A band-filling lower bound for the attractive Hubbard model on the simple hexagonal lattice at n = 4/5

Spin-½ electrons move on an infinite three-dimensional lattice. The bond vectors, in the lattice basis, are of two types:
  α: (1,0,0), (0,1,0), (1,1,0)
  β (between layers): (0,0,1)
Each site has eight bonds.

  H = −Σ_bonds t T_ij + Σ_sites U d_i,

with T_ij = Σ_σ (c†_iσ c_jσ + h.c.), n_i = n_i↑ + n_i↓ and d_i = n_i↑ n_i↓. Here t = 1 and U = −8. There are n = 4/5 electrons per site, and e is the ground-state energy per site. How well does Pauli's principle for the Hubbard operators bound e?

Bounds are rounded outwards (lower ones down, upper ones up). Gaps and percentages come from the printed numbers.

All sites are equivalent, so a ground state averaged over lattice symmetries and spin rotations has ⟨n_iσ⟩ = 2/5. Split c_σ into ξ_σ = c_σ(1 − n_−σ) and η_σ = c_σ n_−σ. Their mean anticommutators are 3/5 and 2/5, with no cross term. On a site Σ_σ η†η = 2d and ξ†η = 0, so for any μ and λ, H − μN is a quadratic form in (ξ, η). Each level ε of the hopping matrix gives it the block [[ε − μ, ε − λ], [ε − λ, ε − μ − 4]]. Since 0 ≤ A†A ≤ {A, A†} for any sum A of these operators, the matching block of occupations lies between 0 and diag(3/5, 2/5). Its least energy f is the sum of the negative eigenvalues of that diagonal matrix times the form's block. They solve E² − τE + D = 0, with τ the product's trace and D its determinant. With both spins,
  e ≥ 0.8μ + 2 avg f(ε),
where avg is the mean over the levels.

The band is ε = −2 cos k₁ − 2 cos k₂ − 2 cos k₃ − 2 cos(k₁ + k₂). Let w sum the products of t over the walks of j steps from the origin to each site. By j:
    1: 1 on (−1,−1,0), (−1,0,0), (0,−1,0), (0,0,−1), (0,0,1), (0,1,0), (1,0,0), (1,1,0). Σw² = 8.
    2: 8 on (0,0,0); 2 on 24 sites; 1 on 8 sites. Σw² = 168.
    3: 21 on 8 sites; 12 on (0,0,0); 6 on 36 sites; 3 on 36 sites; 1 on 8 sites. Σw² = 5300.
    4: 168 on (0,0,0); 84 on 6 sites; 72 on 18 sites; 48 on (0,0,−1), (0,0,1); 46 on 6 sites; 40 on (0,0,−2), (0,0,2); 24 on 24 sites; 16 on 12 sites; 12 on 54 sites; 6 on 18 sites; 4 on 36 sites; 1 on 8 sites. Σw² = 210280.
    5: 670 on 6 sites; 640 on (0,0,−1), (0,0,1); 600 on (0,0,0); 360 on 12 sites; 340 on 6 sites; 320 on 6 sites; 300 on 12 sites; 200 on 12 sites; 180 on 12 sites; 170 on 12 sites; 120 on (0,0,−2), (0,0,2); 95 on 6 sites; 80 on 24 sites; 65 on (0,0,−3), (0,0,3); 60 on 36 sites; 40 on 6 sites; 35 on 12 sites; 30 on 36 sites; 20 on 54 sites; 10 on 36 sites; 5 on 36 sites; 1 on 8 sites. Σw² = 9488808.
The moment M_j = avg ε^j is (−1)^j w at the start, and M_2j = Σw². These and longer walks give M_1 = 0, M_2 = 8, M_3 = −12, M_4 = 168, M_5 = −600, M_6 = 5300, M_7 = −27720 and M_8 = 210280.

A site's |t| add up to 8, so x = ε/8 lies in [−1, 1], and any polynomial p(x) ≤ f there gives a bound. It suffices that p ≤ 0, p ≤ τ and p² − τp + D ≥ 0, which exact root isolation confirms. The mean of x^j is M_j/8^j, shown rounded where it is long.
  μ = −2.9, λ = −0.3: τ = ε + 1.3, D = 0.288ε − 0.7872, p = −4.467x² + 3.191x − 0.584, and −2.32 + 2(−0.584 − 4.467 × 0.125) gives e ≥ −4.6048.
  μ = −2.9, λ = −0.2: τ = ε + 1.3, D = 0.336ε − 0.7752, p = 2.278x⁴ + 0.406x³ − 5.359x² + 3.185x − 0.511, and −2.32 + 2(−0.511 − 5.359 × 0.125 + 0.406 × (−3/128) + 2.278 × 21/512) gives e ≥ −4.5140.
  μ = −2.7, λ = −0.3: τ = ε + 1.1, D = 0.192ε − 0.864, p = −7.637x⁶ − 5.025x⁵ + 8.064x⁴ + 3.61x³ − 6.219x² + 2.805x − 0.546, and −2.16 + 2(−0.546 − 6.219 × 0.125 + 3.61 × (−3/128) + 8.064 × 21/512 − 5.025 × (−0.018311) − 7.637 × 0.020218) gives e ≥ −4.4393.
For the last, with each entry rounded from its exact value:
ε | τ | D | roots | f | p
−8 | −6.900 | −2.400 | −7.232, 0.332 | −7.232 | −7.728
−6 | −4.900 | −2.016 | −5.282, 0.382 | −5.282 | −5.286
−4 | −2.900 | −1.632 | −3.382, 0.482 | −3.382 | −3.413
−2 | −0.900 | −1.248 | −1.654, 0.754 | −1.654 | −1.658
0 | 1.100 | −0.864 | −0.530, 1.630 | −0.530 | −0.546
2 | 3.100 | −0.480 | −0.148, 3.248 | −0.148 | −0.152
4 | 5.100 | −0.096 | −0.019, 5.119 | −0.019 | −0.019
6 | 7.100 | 0.288 | 0.041, 7.059 | 0 | −0.418
8 | 9.100 | 0.672 | 0.074, 9.026 | 0 | −4.948

Upper bounds come from trial states. Uncorrelated sites, filled at random so as to minimize just the on-site terms, have energy −3.2. A BCS state (on-site pair amplitudes up to 0.39) gives e ≤ −4.0702. Separate rods holding 5/8 of the bonds, in matrix-product states of bond dimension 50, give e ≤ −3.7999. A gap is the distance from a lower bound to −4.0702, relative to the energy −3.2 + 4.0702 = 0.8702 gained over the uncorrelated sites.

Higher degrees use longer walks:
highest degree allowed | μ | λ | lower bound | gap | seconds
2 | −2.9 | −0.3 | −4.6048 | 61% | 0.3
4 | −2.9 | −0.2 | −4.5140 | 51% | 0.1
6 | −2.7 | −0.3 | −4.4393 | 42% | 0.2
8 | −2.71 | −0.25 | −4.4248 | 41% | 0.2
12 | −2.69 | −0.24 | −4.4165 | 40% | 0.4
16 | −2.69 | −0.24 | −4.4143 | 40% | 0.7
24 | −2.7 | −0.24 | −4.4138 | 39% | 2

Bounding the two parts of H separately gives −2.3065 for the free band (at degree 24) and −3.2 for the on-site term, or −5.5065 together, a gap of 165%. The table's last row closes 76% of that. With λ = μ, so that no multiple of ξ†η = 0 is added to H − μ Σ c†c, degree 24 gives −5.0155 in place of −4.4138.

Anderson's bound instead spreads one cell of H − μN over equivalent terms of an operator h on the sites 001 010 011 021 111 121, numbered from 1, and takes its lowest level over all particle numbers. Sites are named by position, so 100 is the site at (1,0,0). The best weights, at μ = −4.31, round to
  h = −1.4(T_13 + T_34)/2 − 0.07(T_15 + T_46)/2 − 1.46(T_35 + T_36)/2 − 0.07 T_56 − T_23 − 0.03(d_1 + d_4)/2 − 0.35 d_2 − 7.23 d_3 − 0.39(d_5 + d_6)/2 + 0.04(n_1 + n_4)/2 + 0.22 n_2 + 3.89 n_3 + 0.16(n_5 + n_6)/2.
With 0, 1, 2, … electrons the lowest levels are about 0.00, −0.63, −1.836, −1.828, −1.840, −1.829, −1.837, −1.804, −1.805, −1.75, −1.72, −0.02, 0.62. The proved minimum gives e ≥ −1.8401 − 4.31 × 0.8 = −5.2881. A separate certificate, not shown, has less rounded coefficients, and its own minimum over all particle numbers gives −5.2864.
Below, U varies, and new upper bounds are from mean-field states.
U | separate parts | degree 24 | cluster | upper bound
−2 | −3.1065 | −2.7013 | −3.8842 | −2.5982
−4 | −3.9065 | −3.2110 | −4.2979 | −2.9778
−8 | −5.5065 | −4.4138 | −5.2864 | −4.0702
−16 | −8.7065 | −7.1745 | −7.6976 | −6.8735
−32 | −15.1065 | −13.2200 | −13.4294 | −13.0409
The cluster never beats the degree-24 bound here.

Result: −4.4138 ≤ e ≤ −4.0702, a gap of 39%. The lower bound comes from band filling at degree 24, by a separate certificate that is not shown.